Random springs in a harmonic square lattice: the zero-point energy

Atoms of mass 1 on an infinite square lattice move in two dimensions. A spring along the unit vector d costs ½K(d·(x_i − x_j))², with K = 2 to first neighbours (2 springs per atom) and K = 1 to second neighbours (2 springs per atom). Independently, with probability 1/2, each spring has its stiffness multiplied by 4.
Bound the quantum ground-state energy per atom, e, with ħ = 1.

Bounds and ranges, including those in percent, are rounded outwards (lower ends down, upper ends up). Gaps and other percentages come from the printed bounds.

Let ξ = 1 or 4 be the factor on a spring's stiffness, so that ξ_k = ⟨ξᵏ⟩ = 5/2, 17/2, 65/2, 257/2, 1025/2. With D the force-constant matrix in mass-weighted coordinates, e = ½ tr √D per atom. This is 2.3372 to 2.3375 if every ξ = 1, and 4.6744 to 4.6749 if every ξ = 4. It is jointly concave in the ξ's and, as a trace norm, jointly convex in their square roots. By Jensen's inequality, the uniform crystal with ξ = 5/2 gives e ≤ 3.696, and that with ξ = 9/4 = ⟨√ξ⟩² gives e ≥ 3.505. The latter is also the energy of two pure domains, up to rounding.

At most μ₀ = 2 modes per atom can have ω > 0. The moments μ_k = tr Dᵏ per atom are sums over closed walks on the springs. Staying on one has the weight K(1/m_i + 1/m_j), and stepping to another at the same atom ±K/m times the cosine of their angle. Using one spring j times brings a factor ξ_j:
μ₁ = 12ξ₁ = 30
μ₂ = 40ξ₂ + 52ξ₁² = 665
μ₃ = 144ξ₃ + 504ξ₁ξ₂ + 144ξ₁³ = 17640
μ₄ = 544ξ₄ + 2368ξ₁ξ₃ + 1156ξ₂² + 3016ξ₁²ξ₂ + 208ξ₁⁴ = 514175
μ₅ = 2112ξ₅ + 11040ξ₁ξ₄ + 10920ξ₂ξ₃ + 18120ξ₁²ξ₃ + 17400ξ₁ξ₂² + 10320ξ₁³ξ₂ + 200ξ₁⁵ = 63437225/4

Now 2e sums ω over the modes, and μ_k sums ω²ᵏ. By Hölder's inequality, e ≤ ½√(μ₀μ₁) ≤ 3.8730 and e ≥ ½√(μ₁³/μ₂) ≥ 3.1859. Polynomials that are nonnegative for ω ≥ 0 and have no odd power beyond ω, summed over the modes, do better:
(ω − 3)²(ω − 5)²(ω² + 16ω + 79) = ω⁶ − 83ω⁴ + 3811ω² − 15360ω + 17775 ≥ 0, so 30720e ≤ 17775μ₀ + 3811μ₁ − 83μ₂ + μ₃, or e ≤ 3.6565.
ω(ω − 4)²(ω − 6)²(31ω³ + 620ω² + 4444ω + 12000) = 31ω⁸ − 3368ω⁶ + 137968ω⁴ − 3200256ω² + 6912000ω ≥ 0, so 13824000e ≥ 3200256μ₁ − 137968μ₂ + 3368μ₃ − 31μ₄, or e ≥ 3.4527.

Such polynomials with n double roots need the moments up to μ_2n, and the best roots are Gauss nodes. The moments are exact, from an expansion in the fluctuations of ξ with the listed number of terms.
n | μ_2n/μ_(2n−1) | terms | e ≥ | e ≤ | gap/upper bound | seconds from n − 1 to n
2 | 29.1 | 756 | 3.486 | 3.651 | 4.5% | 0.005
3 | 32.0 | 10156 | 3.556 | 3.621 | 1.8% | 0.02
4 | 33.7 | 116218 | 3.579 | 3.612 | 0.91% | 0.3
5 | 34.8 | 1362030 | 3.5900 | 3.6081 | 0.50% | 5
In all, 3.5900 ≤ e ≤ 3.6081.

The random mixture lies 2.3% to 3.0% above two pure domains. At other probabilities, with n = 4:
probability | μ₁ | μ₂ | e ≥ | e ≤ | excess over domains
0.1 | 15.6 | 187.88 | 2.582 | 2.615 | 0.4% to 1.8%
0.25 | 21 | 349.25 | 2.969 | 3.004 | 1.6% to 2.9%
0.75 | 39 | 1039.25 | 4.1425 | 4.1694 | 1.2% to 2.0%
0.9 | 44.4 | 1291.88 | 4.4574 | 4.4813 | 0.3% to 1.0%